H₄³⁺ as a puckered square: a lower bound from the local energy, built term by term

An electron moves around these fixed nuclei, with positions (x, y, z) in bohr:
  1: charge 1 at (0.78, 0, 0.25)
  2: charge 1 at (0, 0.78, −0.25)
  3: charge 1 at (0, −0.78, −0.25)
  4: charge 1 at (−0.78, 0, 0.25)
E is the ground-state energy. In atomic units, without the constant repulsion between the nuclei, H = −∇²/2 + V, where V is the sum over the nuclei of −(charge)/(distance from the nucleus). Write Δ for ∇².
A variational calculation with many Gaussians gives E ≈ −3.0900 (computed). The task is to prove a lower bound without a basis set.

Terms that are alike share a coefficient, and are written as sums:
  Σ is over all the nuclei
  Σ_K is over the pairs (1, 2), (1, 3), (2, 4) and (3, 4), 1.2 apart
  Σ_L is over the pairs (1, 4) and (2, 3), 1.6 apart
  Σ_T is over the triples (1, 2, 3), (2, 1, 4), (3, 1, 4) and (4, 2, 3)
Inside a sum, a, b and d are the electron's distances from the first, second and third nucleus. So |∇a| = 1 and Δa = 2/a, and c = ∇a·∇b is the cosine of the angle between the directions to the two nuclei. Also r² = x² + y² + z².

The local energy of φ = exp(−S) is
  W = Hφ/φ = V + ΔS/2 − |∇S|²/2.
For any state ψ, integration by parts gives ⟨ψ|H − W|ψ⟩ = ∫|∇ψ − ψ∇φ/φ|²/2 ≥ 0, so E ≥ inf W (Barta's inequality). Here S must be finite inside the region. It may have cusps, but no kink across a surface, which would add a delta function to W. W is concave in the coefficients of S, so optimizing them is a convex problem with one constraint for each configuration, and only a few constraints are active. Adding a multiple of f to S changes W at the rate Δf/2 − ∇S·∇f. It can raise the best bound by at most its coefficient times the sum of these rates, weighted by the active constraints' Lagrange multipliers. Limits are for ε → 0⁺. Where W diverges, the constraint is that its leading coefficient is not negative, and the rates are those of that coefficient. The rates use the printed coefficients. Multipliers and optimized values are only computed. The multipliers add up to 1, apart from those where W diverges, and negligible ones are left out. “Proved” means that W ≥ the bound was verified for all configurations by interval arithmetic on boxes, with 1/r as a coordinate far away, and with each pole bounded through its coefficient. Proved bounds are rounded down, and the gaps and their percentages come from the bounds and E as printed.

Start with S = α Σ(a), a product of orbitals on all the nuclei. W's poles at the nuclei must not be negative, so α ≥ 1. But far away all the ∇a are parallel, so |∇S|² tends to at least 16, and the best bound is only −8. S needs each cusp only near its own nucleus.

Each new term comes from a scan of simple ones, with additive constants sized from the variational calculation. Every candidate in turn is added, with all the coefficients roughly optimized, and one is picked by how close its bound comes to the computed E, with a penalty for a long formula. The other candidates shown are sampled afterwards, favouring those that gain, but leaving out any that beat it or nearly tie. Pairs of the candidates shown are tried too, though some may be skipped. A pair is kept only if it looks clearly better than those tried that include the term picked and have no tiny coefficient. The search also tries dropping a term that it added earlier, or changing any additive constant in it. These tries are reported only when they are adopted.

Round 1. About 80 candidates are tried for a term βf, including these:
  f = Σ_K(ln(2 + (a − b)²)), Δf = Σ_K(4(a − b)/(a(2 + (a − b)²)) − 4(a − b)/(b(2 + (a − b)²)) + 4(1 − c)/(2 + (a − b)²) + 8(a − b)²(c − 1)/(2 + (a − b)²)²).
  f = Σ_K(1/(1 + ab)), Δf = Σ_K(−2a/(b(1 + ab)²) − 2b/(a(1 + ab)²) − 2c/(1 + ab)² + 2a²/(1 + ab)³ + 2b²/(1 + ab)³ + 4abc/(1 + ab)³).
  f = ln(Σ(exp(−a))), for which, with m for the sum, ∇m = Σ((−exp(−a))∇a), Δm = Σ((1 − 2/a) exp(−a)) and Δf = Δm/m − |∇m|²/m².
  f = Σ_K(ln(a + b)), Δf = Σ_K(2/(a(a + b)) + 2/(b(a + b)) − 2(1 + c)/(a + b)²).
  f = z²/(1 + r²)², Δf = 2/(1 + r²)² − 28z²/(1 + r²)³ + 24r²z²/(1 + r²)⁴.
  f = Σ_K(1/(2 + ab)), Δf = Σ_K(−2a/(b(2 + ab)²) − 2b/(a(2 + ab)²) − 2c/(2 + ab)² + 2a²/(2 + ab)³ + 2b²/(2 + ab)³ + 4abc/(2 + ab)³).
With all the coefficients optimized again:
  f | best β | bound
  Σ_K(ln(2 + (a − b)²)) | −0.32 | −3.44
  Σ_K(1/(1 + ab)) | −0.71 | −3.73
  ln(Σ(exp(−a))) | −1.7 | −3.17
  Σ_K(ln(a + b)) | 0.78 | −5.67
  z²/(1 + r²)² | no gain (meaning under about 1% of what is left to gain)
  Σ_K(1/(2 + ab)) | −2.2 | −3.46
Keep ln(Σ(exp(−a))), so that S = α Σ(a) + β ln(Σ(exp(−a))).
With β = −1.72 and α = 0.1, E ≥ −3.168 is proved, which leaves a gap of 0.078 to the computed E.
At the optimum, the active constraints are:
  (1) (0, 0.37, 0.55), 0.90 from nucleus 2: multiplier 0.68
  (2) (1.1, 0, 0.34), 0.33 from nucleus 1: multiplier 0.32

Round 2. About 70 candidates are tried for a term γf, including these:
  f = √(2 + r²), Δf = 3/√(2 + r²) − r²/((2 + r²)√(2 + r²)).
  f = ln(2 + r²), Δf = 6/(2 + r²) − 4r²/(2 + r²)².
  f = Σ_L(ln(a² + b²)), Δf = Σ_L(12/(a² + b²) − 4a²/(a² + b²)² − 4b²/(a² + b²)² − 8abc/(a² + b²)²).
  f = ln(Σ(a)), for which, with m for the sum, ∇m = Σ((1)∇a), Δm = Σ(2/a) and Δf = Δm/m − |∇m|²/m².
  f = Σ_T(ln(a² + b² + d²)).
  f = Σ(a²/(1 + a)), Δf = Σ(6/(1 + a) − 6a/(1 + a)² + 2a²/(1 + a)³).
With all the coefficients optimized again:
  f | rates at (1), (2) | weighted sum | best γ | bound
  √(2 + r²) | 0.39, −0.54 | 0.092 | 0.79 | −3.116
  ln(2 + r²) | 0.42, −0.71 | 0.058 | 0.28 | −3.157
  Σ_L(ln(a² + b²)) | 1.46, −2.93 | 0.055 | no gain
  ln(Σ(a)) | 0.079, −0.69 | −0.17 | −0.058 | −3.159
  Σ_T(ln(a² + b² + d²)) | 2.1, −5.8 | −0.43 | −0.0033 | −3.166
  Σ(a²/(1 + a)) | 1.2, −1.8 | 0.24 | 0.11 | −3.137
Keep √(2 + r²), so that S = α Σ(a) + β ln(Σ(exp(−a))) + γ√(2 + r²).
With γ = 0.8, β = −2.012 and α = −0.109, E ≥ −3.117 is proved, which leaves a gap of 0.027.
At the optimum, the active constraints are:
  (1) (0, 0, 0), 0.82 from nuclei 1, 2, 3 and 4: multiplier 0.43
  (2) (0, 1.1, −0.23), 0.32 from nucleus 2: multiplier 0.31
  (3) (1.8, 0, 0.2), 1.0 from nucleus 1: multiplier 0.26

Round 3. About 60 candidates are tried for a term δf, including these:
  f = Σ_T(ln(a² + b² + d²)).
  f = 1/Σ(a), for which, with m for the sum, ∇m = Σ((1)∇a), Δm = Σ(2/a) and Δf = 2|∇m|²/m³ − Δm/m².
  f = Σ_K(1/(a² + b²)), Δf = Σ_K(−12/(a² + b²)² + 8a²/(a² + b²)³ + 8b²/(a² + b²)³ + 16abc/(a² + b²)³).
  f = ln(Σ(1/(0.5 + a)⁴)), for which, with m for the sum, ∇m = Σ((−4/(0.5 + a)⁵)∇a), Δm = Σ(20/(0.5 + a)⁶ − 8/(a(0.5 + a)⁵)) and Δf = Δm/m − |∇m|²/m².
  f = Σ_K(1/(2 + ab)).
  f = Σ_K(ln(2 + (a − b)²)).
  f = Σ_K((a − b)²), Δf = Σ_K(12 − 4a/b − 4b/a − 4c).
With all the coefficients optimized again:
  f | rates at (1), (2), (3) | weighted sum | best δ | bound
  Σ_T(ln(a² + b² + d²)) | 17, −5.5, −6.6 | 3.9 | 0.0060 | −3.1051
  1/Σ(a) | −0.45, 0.18, 0.13 | −0.10 | −0.14 | −3.1072
  Σ_K(1/(a² + b²)) | −5.3, 3.0, 1.4 | −0.99 | −0.0084 | −3.1100
  ln(Σ(1/(0.5 + a)⁴)) | 2.0, −2.0, 3.8 | 1.2 | 0.0067 | −3.1122
  Σ_K(1/(2 + ab)) | −0.81, 0.11, 0.97 | −0.062 | −0.025 | −3.1154
  Σ_K(ln(2 + (a − b)²)) | 4.4, −2.8, −0.50 | 0.89 | 0.014 | −3.1103
  Σ_K((a − b)²) | 8.7, −8.2, −0.95 | 0.95 | 0.028 | −3.0990
Keep Σ_K((a − b)²), so that S = α Σ(a) + β ln(Σ(exp(−a))) + γ√(2 + r²) + δ Σ_K((a − b)²).
With δ = 0.03, γ = 0.75, β = −2.458 and α = −0.214, E ≥ −3.0994 is proved, which leaves a gap of 0.0094.
At the optimum, the active constraints are:
  (1) (0.75, 0.75, 0), 0.79 from nuclei 1 and 2: multiplier 0.43
  (2) (0, 0, −0.1), 0.79 from nuclei 2 and 3: multiplier 0.28
  (3) (1.1, 0, −1.1), 1.4 from nucleus 1: multiplier 0.21
  (4) (0.88, 0, 0.33), 0.13 from nucleus 1: multiplier 0.08

Round 4. About 55 candidates are tried for a term ηf, including these:
  f = Σ_K(ln(0.2 + (a − b)²)), Δf = Σ_K(4(a − b)/(a(0.2 + (a − b)²)) − 4(a − b)/(b(0.2 + (a − b)²)) + 4(1 − c)/(0.2 + (a − b)²) + 8(a − b)²(c − 1)/(0.2 + (a − b)²)²).
  f = √(0.2 + r²), Δf = 3/√(0.2 + r²) − r²/((0.2 + r²)√(0.2 + r²)).
  f = Σ_L(ln(0.2 + ab)), Δf = Σ_L(2a/(b(0.2 + ab)) + 2b/(a(0.2 + ab)) + 2c/(0.2 + ab) − a²/(0.2 + ab)² − b²/(0.2 + ab)² − 2abc/(0.2 + ab)²).
  f = Σ_L(ln(a + b)), Δf = Σ_L(2/(a(a + b)) + 2/(b(a + b)) − 2(1 + c)/(a + b)²).
  f = Σ_K(ln(2 + (a − b)²)).
  f = Σ_L(ln(a² + b²)).
One more from the sample is left out, because its weighted sum of rates is unreliable.
With all the coefficients optimized again:
  f | rates at (1), (2), (3), (4) | weighted sum | best η | bound
  Σ_K(ln(0.2 + (a − b)²)) | 9.7, 40, 1.4, −21 | 14 | 0.00033 | −3.0973
  √(0.2 + r²) | −0.53, 3.2, −1.2, −0.63 | 0.37 | 0.0071 | −3.0982
  Σ_L(ln(0.2 + ab)) | −1.8, 2.3, −3.1, 15 | 0.42 | 0.00099 | −3.0989
  Σ_L(ln(a + b)) | −0.984, 2.76, −1.61, 1.40 | 0.12 | no gain
  Σ_K(ln(2 + (a − b)²)) | 0.048, 4.2, 0.24, −9.0 | 0.53 | 0.011 | −3.0953
  Σ_L(ln(a² + b²)) | −1.9, 8.2, −3.0, −2.1 | 0.68 | 0.0016 | −3.0986
Keep Σ_K(ln(2 + (a − b)²)), so that S = α Σ(a) + β ln(Σ(exp(−a))) + γ√(2 + r²) + δ Σ_K((a − b)²) + η Σ_K(ln(2 + (a − b)²)).
With η = 0.011, δ = 0.023, γ = 0.74, β = −2.4 and α = −0.1985, E ≥ −3.0956 is proved, which leaves a gap of 0.0056.
The search went further, but those steps are left out, as each gained little or was not proved.

In all, S = −0.1985 Σ(a) − 2.4 ln(Σ(exp(−a))) + 0.74√(2 + r²) + 0.023 Σ_K((a − b)²) + 0.011 Σ_K(ln(2 + (a − b)²))
gives E ≥ −3.0956. The gap is 0.18% of the binding energy, −E.